Bounds on the spin states of a linear trimer of e_g ions with six electrons

The cluster has six orbitals and six electrons, with model parameters in eV:
- ions A, B and C: orbitals z² and x²−y² at ε = 0, with x²−y² raised by 0.5; U = 4, J = 0.8
Each atom has Σ εᵢnᵢ + U Σ nᵢ↑nᵢ↓, plus Kanamori's (U − 5J/2)nᵢnⱼ − 2J Sᵢ·Sⱼ + J(c†ᵢ↑c†ᵢ↓cⱼ↓cⱼ↑ + h.c.) for each pair of its orbitals. The hopping −t Σσ (c†ᵢσ cⱼσ + h.c.) has t = 1 for A(z²)–B(z²) and B(z²)–C(z²).

E(S) is this finite model's lowest energy with total spin S, measured from 6.3 eV, the rounded minimum without hopping. Which spin is lowest, and how much of the Hilbert space does a proof need?

Bounds are rounded outwards (lower ones down, upper ones up, after a tiny safety margin that can shift even round values). Unless stated otherwise, differences and percentages come from the printed numbers.

Write n(s) for an atom with n electrons and spin s. The atomic multiplets used below are
- A, B and C: 1(1/2) at 0.5; 2(1) at 2.1; 2(0) at 3.7; 3(1/2) at 8.5

Sort the states of spin S into classes by the multiplet on each atom, merging classes that differ by a symmetry of the bond pattern. If a state's parts have lengths xₖ, then ⟨H⟩ ≥ Σ fₖxₖ² − 2Σ τₖₗxₖxₗ, where fₖ is class k's atomic energy and τₖₗ, for l < k, is the norm of the hopping between two classes. So this comparison matrix's lowest eigenvalue bounds E(S) from below. H also conserves the parity of the electron count in each of {A(z²), B(z²), C(z²)}, A(x²−y²), B(x²−y²) and C(x²−y²), so each parity sector can have its own matrix, and E(S) is at least the least of their bounds. Numerically a lowest state lies in (odd, odd, odd, odd) for S = 1 and 3. There the matrix has 11 classes for S = 1 and one class for S = 3.

class | A B C | f | τ to earlier rows, S = 1 | τ to earlier rows, S = 3 | x² at the bound, S = 1 | true weight
1 | 2(1) 2(1) 2(1) | 0 | – | – | 0.661 | 0.825
2 | 2(1) 2(0) 2(1) | 1.6 | – | no such state | 0.050 | <10⁻⁵
3 | 2(1) 2(1) 2(0) | 1.6 | – | no such state | 0.040 | 0.009
4 | 2(0) 2(1) 2(0) | 3.2 | – | no such state | 0.0007 | <10⁻⁵
5 | 2(1) 2(0) 2(0) | 3.2 | – | no such state | 0.015 | 0.005
6 | 2(1) 3(1/2) 1(1/2) | 4.8 | 1.58 to 1, 1.00 to 2, 0.707 to 3, 0.707 to 5 | no such state | 0.102 | 0.077
7 | 3(1/2) 1(1/2) 2(1) | 4.8 | 1.58 to 1, 1.00 to 2, 0.707 to 3, 0.707 to 5 | no such state | 0.102 | 0.077
8 | 3(1/2) 2(1) 1(1/2) | 4.8 | 1.00 to 6, 1.00 to 7 | no such state | 0.015 | 0.003
9 | 2(0) 3(1/2) 1(1/2) | 6.4 | 1.00 to 3, 1.00 to 4, 0.707 to 5, 0.866 to 8 | no such state | 0.004 | 0.00003
10 | 3(1/2) 1(1/2) 2(0) | 6.4 | 1.00 to 3, 1.00 to 4, 0.707 to 5, 0.866 to 8 | no such state | 0.004 | 0.00003
11 | 3(1/2) 2(0) 1(1/2) | 6.4 | 0.866 to 6, 0.866 to 7, 0.500 to 9, 0.500 to 10 | no such state | 0.006 | 0.004

With their entries unrounded, the matrices' lowest eigenvalues are at least −1.243 and −0.001. Next, keep all states below a cut in f. Alone they give an upper bound. Keeping their coupling to the rest, whose own block is replaced by floors from its comparison matrix, gives a lower bound. For S = 1 the cuts keep 3, 12, 96 and 159 of 189 states. The last row is a verified diagonalization, and the others took 0.9 s in all.

method | E(0) | E(1) | E(2) | E(3)
classes by charge alone | ≥ −1.669 | ≥ −1.358 | ≥ −1.175 | ≥ −0.001
classes by multiplet | ≥ −0.966 | ≥ −1.243 | ≥ −0.763 | ≥ −0.001
classes by multiplet and parity | ≥ −0.966 | ≥ −1.243 | ≥ −0.763 | ≥ −0.001
cut at 1 eV | [−0.966, 0.001] | [−1.243, 0.001] | [−0.763, 0.001] | [−0.001, 0.001]
cut at 3 eV | [−0.966, 0.001] | [−1.243, 0.001] | [−0.763, 0.001] | [−0.001, 0.001]
cut at 6 eV | [−0.820, −0.775] | [−0.969, −0.938] | [−0.763, −0.762] | [−0.001, 0.001]
cut at 10 eV | [−0.820, −0.819] | [−0.966, −0.965] | [−0.763, −0.762] | [−0.001, 0.001]
all states | [−0.8197, −0.8196] | [−0.9659, −0.9658] | [−0.7627, −0.7626] | [−0.0001, 0.0001]

For S = 1 the multiplet bound in the sector shown misses the last row's upper end by 0.2772 eV, or 29% of |E(1)|, which measures the gain from hopping. Making the true state's couplings between classes all negative accounts for 6% of the unrounded slack; that part is interference around loops of classes. The ground state is a triplet, and the singlet is 146.1 to 146.3 meV higher. Given its upper bound, the rows down to the cut at 6 eV already exclude the other spins shown.

With every hopping scaled, the bound by multiplet and parity and a numerical eigenvector give these brackets.

factor | E(0) | E(1) | E(2) | E(3) | width/|E(1)|
0.25 | [−0.05300, −0.05209] | [−0.0666, −0.0648] | [−0.03990, −0.03989] | [−0.00001, 0.00001] | 2.8%
0.5 | [−0.222, −0.208] | [−0.282, −0.256] | [−0.16877, −0.16876] | [−0.00001, 0.00001] | 10%
1.5 | [−2.158, −1.751] | [−2.739, −1.976] | [−1.75233, −1.75232] | [−0.00001, 0.00001] | 39%
2 | [−3.582, −2.877] | [−4.472, −3.149] | [−2.94594, −2.94593] | [−0.00001, 0.00001] | 42%